A one-dimensional cluster A₃BC with contact forces

The real line holds three bosons A of mass 1, one particle B of mass 3 and one particle C of mass 1. H = Σpᵢ²/2mᵢ + Σgᵢⱼδ(xᵢ − xⱼ) over ten pairs (ħ = 1), where g(AA) = −1, g(AB) = −4, g(AC) = −2 and g(BC) = −4. Is A₃BC stable, and where is the bottom E of its spectrum?

Decimal bounds, including those on the margin of stability, are rounded outwards (lower ones down, upper ones up). Percentages come from the printed bounds.

A pair of reduced mass μ has the cusp exp(−κ|x|), with κ = −μg: κ(AA) = 1 × 1/2 = 1/2, κ(AB) = 4 × 3/4 = 3, κ(AC) = 2 × 1/2 = 1 and κ(BC) = 4 × 3/4 = 3. So A₂ is bound at −½ × 1/2 × 1 = −1/4, AB is bound at −½ × 3 × 4 = −6, AC is bound at −½ × 1 × 2 = −1 and BC is bound at −½ × 3 × 4 = −6.

Hall–Post: the internal kinetic energy is the sum of the pairs' relative ones with weights (mᵢ + mⱼ)/7, and each weight divides that pair's energy. That gives E ≥ −3 × (1/4)/(2/7) − 3 × 6/(4/7) − 3 × 1/(2/7) − 6/(4/7) = −441/8 = −55.1250.

Barta: E is at least the least Hψ/ψ of any positive ψ. The product ψ of the ten cusps cancels every δ, and decays in each gap at the rate a = Σκ of the pairs spanning it. With vᵢ = −∂ᵢ ln ψ/mᵢ, the ten orderings up to reflection have
ordering | a | v | Hψ/ψ = −Σ½mv² | probability, rounded to sum to 1
AAABC | 5, 9, 12, 6 | −5, −4, −3, 2, 6 | −49 | 0.1032
AAACB | 5, 9, 12, 12 | −5, −4, −3, 0, 4 | −49 | 0.0516
AABAC | 5, 9, 9, 6 | −5, −4, 0, 3, 6 | −43 | 0.1377
AABCA | 5, 9, 9, 5 | −5, −4, 0, 4, 5 | −41 | 0.1652
AACAB | 5, 9, 11, 12 | −5, −4, −2, −1, 4 | −47 | 0.0563
AACBA | 5, 9, 11, 5 | −5, −4, −2, 2, 5 | −41 | 0.1351
ABAAC | 5, 11, 9, 6 | −5, −2, 2, 3, 6 | −43 | 0.1126
ABACA | 5, 11, 9, 5 | −5, −2, 2, 4, 5 | −41 | 0.1351
ACAAB | 5, 9, 11, 12 | −5, −4, −2, −1, 4 | −47 | 0.0563
BAAAC | 12, 11, 9, 6 | −4, 1, 2, 3, 6 | −49 | 0.0469
The least value, in AAABC, AAACB and BAAAC, proves E ≥ −49. The probabilities go as 1/Πa, and averaging with their unrounded values gives E ≤ −139997/3197 ≤ −43.7901.

The v need not be a gradient. Squaring ∂ᵢ + mᵢvᵢ proves E ≥ −max Σ½mv² whenever the separation speeds of two neighbours, before and after their exchange, add up to at least −2g: 2 for AA, 8 for AB, 4 for AC and 8 for BC. The optimum rounds to this, with v reversed and negated in mirror images.
ordering | v | Σ½mv²
AAABC | −4.75, −3.75, −2.75, 1.81, 5.82 | 43.9441
AAACB | −4.75, −3.75, −2.75, −0.18, 3.81 | 43.8841
AABAC | −5.02, −4.02, −0.08, 3.36, 5.93 | 43.91725
AABCA | −5.12, −4.12, −0.04, 3.95, 5.38 | 43.87025
AACAB | −4.9, −3.9, −2.06, −0.63, 3.82 | 43.81885
AACBA | −5.08, −4.08, −2.09, 1.92, 5.47 | 43.9005
ABAAC | −5.29, −1.94, 2.12, 3.12, 5.85 | 43.8631
ABACA | −5.4, −1.94, 1.98, 3.99, 5.26 | 43.97945
ACAAB | −5.06, −3.89, −1.73, −0.73, 3.81 | 43.9049
BAAAC | −3.78, 0.87, 1.87, 2.87, 5.7 | 43.92295
In AABCA, for instance, AA has 2 × 1 = 2, AB has 4.08 + 3.92 = 8 with ABACA, BC has 3.99 + 4.01 = 8 with AACBA and CA has 1.43 + 2.57 = 4 with AABAC. Hence E ≥ −43.97945.

For an upper bound, let the rate in a gap depend freely on the two groups that it separates: a = 5.1 for A–A₂BC, 11.7 for B–A₃C, 5.9 for C–A₃B, 9 for A₂–ABC, 11 for AB–A₂C, 9.1 for AC–A₂B and 11.7 for BC–A₃.
ordering | probability | v | Σ½mv² | contacts Σga
AAABC | 0.1075 | −5.1, −3.9, −2.7, 29/15, 5.9 | 47.27 | −5.1 − 9 − 46.8 − 23.6 = −84.5
AAACB | 0.0542 | −5.1, −3.9, −2.7, 0, 3.9 | 47.07 | −5.1 − 9 − 23.4 − 46.8 = −84.3
AABAC | 0.1382 | −5.1, −3.9, −1/30, 3.2, 5.9 | 43.14 | −5.1 − 36 − 36.4 − 11.8 = −89.3
AABCA | 0.1599 | −5.1, −3.9, −1/30, 4, 5.1 | 41.62 | −5.1 − 36 − 36.4 − 10.2 = −87.7
AACAB | 0.0577 | −5.1, −3.9, −2, −0.7, 3.9 | 45.67 | −5.1 − 18 − 22 − 46.8 = −91.9
AACBA | 0.1323 | −5.1, −3.9, −2, 59/30, 5.1 | 41.42 | −5.1 − 18 − 44 − 20.4 = −87.5
ABAAC | 0.1131 | −5.1, −59/30, 1.9, 3.2, 5.9 | 43.14 | −20.4 − 44 − 9.1 − 11.8 = −85.3
ABACA | 0.1308 | −5.1, −59/30, 1.9, 4, 5.1 | 41.62 | −20.4 − 44 − 18.2 − 10.2 = −92.8
ACAAB | 0.0570 | −5.1, −4, −1.9, −0.7, 3.9 | 45.87 | −10.2 − 18.2 − 11 − 46.8 = −86.2
BAAAC | 0.0493 | −3.9, 0.7, 1.9, 3.2, 5.9 | 47.39 | −46.8 − 11 − 9.1 − 11.8 = −78.7
The unrounded entries give E ≤ −43.8390, and sums of 3, 8 and 24 such functions, with identical particles told apart and then symmetrized, give −43.8520, −43.8645 and −43.8668 (1.6 s).

Against E ≤ −43.8668, relative gaps are 26% for Hall–Post, 12% for Barta and 0.086% for the unrounded v, whose bound is −43.9045 (20 ms). Uncertified, the optimum's multipliers (and the trial state) give probability 0.152 (0.156) to AABCA, 0.138 (0.139) to AABAC and 0.127 (0.129) to AACBA, the trial state's three likeliest orderings, while ⟨δ⟩ is 2.45 (2.48) for AA, 3.94 (3.93) for AB, 2.75 (2.75) for AC and 4.18 (4.17) for BC.

The same bound on the fragments gives thresholds of at least −28.5595 for A + A₂BC, at least −23.9595 for C + A₃B, −65/4 for A₂ + ABC, at least −14.9066 for AC + A₂B, at least −8.8728 for AB + A₂C, −7 for BC + A₃ and at least −5.8600 for B + A₃C. So A₃BC is stable, by at least 15.3073, or about 35% of |E|.